Bounds on the magnetization of the t–J–V model on the diamond chain at n = 1/2

Spin-½ electrons move on an infinite one-dimensional lattice with sites A, B and C in each cell, and the operators c are projected so that no site is doubly occupied. Each cell's bonds, with the far end's cell offset in brackets, are A–B, A–C, B–A(1), C–A(1). Coordination numbers are 4 for A, and 2 for B and C.

  H = Σ_bonds [−t T_ij + V n_i n_j + J(S_i·S_j − (1/4) n_i n_j)],

with T_ij = Σ_σ (c†_iσ c_jσ + h.c.), n_i = n_i↑ + n_i↓ and S_i the spin at i. Here t = 1, V = 1 and J = 1.5. There are n = 1/2 electrons per site, or 3/2 per cell. Let m be twice the total Sᶻ per site, and e(m) the lowest energy per site at that m. How large can m be in a ground state, with and without a field term −b m?

Bounds are rounded outwards (lower ones down, upper ones up), the lines' intercepts down and trial values Φ up. Percentages come from the printed numbers, and the percentage of saturation is rounded up.

Lower bounds come from Anderson's argument. In a symmetry-averaged state equivalent terms have equal means, so one cell of H − μ Σ n_i − 2bSᶻ has the same mean as any cluster operator h with the same total coefficient for each type of term. That mean is at least the lowest level of h over all particle numbers. The equivalent sites are B ~ C. The coefficients are optimized on the sites A0 B0 C0 A1 B1, and then on A0 B0 C0 A1 B1 C1 A2 B2 C2 A3, there with T_ij and S_i·S_j allowed on further pairs, in 14 s a point. Sites are named by position, so B1 is site B of cell 1. Upper bounds are from matrix-product states of bond dimension up to 56. The gap between the two is given relative to the energy 0.9182 that the lowest trial state gains over uncorrelated sites, filled at random. These have energy 0.2083.

At m = 1/18, with sites numbered from 1 as listed, the coefficients on five sites, at μ = 0.49 and b = 0.3, round to
  h = −0.95(T_12 + T_13)/2 − 1.91(T_24 + T_34)/2 − 1.14 T_45 + 1.76(S_1·S_2 + S_1·S_3)/2 + 2.54(S_2·S_4 + S_3·S_4)/2 + 1.7 S_4·S_5 + 0.72(n_1 n_2 + n_1 n_3)/2 + 1.38(n_2 n_4 + n_3 n_4)/2 + 0.4 n_4 n_5 − 0.3 n_1 − 0.19 n_4 − (n_2 + n_3)/2 + 0.02 n_5 − 0.14 Sᶻ_1 − 0.46 Sᶻ_4 − 1.26(Sᶻ_2 + Sᶻ_3)/2 + 0.06 Sᶻ_5.
With 0, 1, 2, … electrons the lowest levels are about 0.00, −2.35, −3.336, −3.341, −3.339, −1.86. The proved minimum gives e ≥ [−3.3411 + 0.49 × 1.5 + 0.3 × 1/6]/3 ≥ −0.8521. A separate certificate, not shown, has less rounded coefficients, and its own minimum over all particle numbers gives −0.8509.

At m = 7/18, the coefficients on five sites, at μ = −0.31 and b = 0.87, round to
  h = −1.31(T_12 + T_13)/2 − 2.15(T_24 + T_34)/2 − 0.54 T_45 + 2.19(S_1·S_2 + S_1·S_3)/2 + 2.09(S_2·S_4 + S_3·S_4)/2 + 1.72 S_4·S_5 + 0.08(n_1 n_2 + n_1 n_3)/2 + 1.77(n_2 n_4 + n_3 n_4)/2 + 0.65 n_4 n_5 + 0.48 n_1 − 0.17 n_4 + 0.46(n_2 + n_3)/2 + 0.16 n_5 − 0.78 Sᶻ_1 − 0.96 Sᶻ_4 − 2.93(Sᶻ_2 + Sᶻ_3)/2 − 0.55 Sᶻ_5.
The levels are about 0.00, −2.34, −2.412, −2.410, −1.96, −0.04. The proved minimum gives e ≥ [−2.4120 − 0.31 × 1.5 + 0.87 × 7/6]/3 ≥ −0.6207. A separate certificate with less rounded coefficients gives −0.6204.

The table's other lower bounds, including all those on 10 sites, come from separate certificates that are not shown. Unless stated otherwise, what follows uses the better lower bound in each row. Full polarization is m = 1/2. Each certificate holds at every m, as a line of slope b below e(m).
m | lower bound, 5 sites | lower bound, 10 sites | upper bound | gap | the better bound's line
0 | −0.8597 | −0.7356 | −0.7099 | 2.8% | −0.7356 + 0.001m
1/18 | −0.8509 | −0.7310 | −0.7024 | 3.1% | −0.7412 + 0.182m
1/6 | −0.7926 | −0.6777 | −0.6476 | 3.3% | −0.7806 + 0.617m
5/18 | −0.7113 | −0.6066 | −0.5785 | 3.1% | −0.7914 + 0.665m
1/3 | −0.6675 | −0.5689 | −0.5345 | 3.7% | −0.8013 + 0.697m
7/18 | −0.6204 | −0.5283 | −0.4957 | 3.6% | −0.8651 + 0.866m
1/2 | −0.5212 | −0.4288 | −0.3987 | 3.3% | –
At full polarization any large enough b will do, so no line is listed.

Without a field, no line may lie above a trial energy at the ground state's m. Here the state with m = 0 reaches −0.7099, so m ≤ (−0.7099 + 0.7806)/0.617 ≤ 0.12. That is 24% of saturation at most. By convexity and spin reversal e(0) is the minimum, so full polarization costs at least −0.4288 + 0.7099 = 0.2811 and at most −0.3987 + 0.7356 = 0.3369 per site. To beat the state with m = 5/18, saturation needs b ≥ (−0.4288 + 0.5785)/(2/9) ≥ 0.673.

In a field, m minimizes e − bm. A line a + sm and a trial value Φ of e − bm then require a + (s − b)m ≤ Φ.
  At b = 0.2 the state with m = 1/18 reaches −0.7135, so m ≤ (−0.7135 + 0.7806)/(0.617 − 0.2) ≤ 0.17.
  At b = 0.3 the state with m = 1/18 reaches −0.7190, so m ≤ (−0.7190 + 0.7806)/(0.617 − 0.3) ≤ 0.20.
  At b = 0.5 the state with m = 1/6 reaches −0.7309, so m ≤ (−0.7309 + 0.8013)/(0.697 − 0.5) ≤ 0.36.
  At b = 0.7 the state with m = 5/18 reaches −0.7729, so m ≥ (−0.7729 + 0.7412)/(0.182 − 0.7) ≥ 0.06.

Convexity also brackets the field that holds a given m between chords (lower limits under 0.01 are left out):
  m = 1/18: b ≤ (−0.5785 + 0.7310)/(2/9) ≤ 0.69
  m = 1/6: b ≥ (−0.6777 + 0.7024)/(1/9) ≥ 0.22 and b ≤ (−0.4957 + 0.6777)/(2/9) ≤ 0.82
  m = 5/18: b ≥ (−0.6066 + 0.7024)/(2/9) ≥ 0.43 and b ≤ (−0.3987 + 0.6066)/(2/9) ≤ 0.94
  m = 1/3: b ≥ (−0.5689 + 0.7024)/(5/18) ≥ 0.48 and b ≤ (−0.3987 + 0.5689)/(1/6) ≤ 1.03
  m = 7/18: b ≥ (−0.5283 + 0.6476)/(2/9) ≥ 0.53 and b ≤ (−0.3987 + 0.5283)/(1/9) ≤ 1.17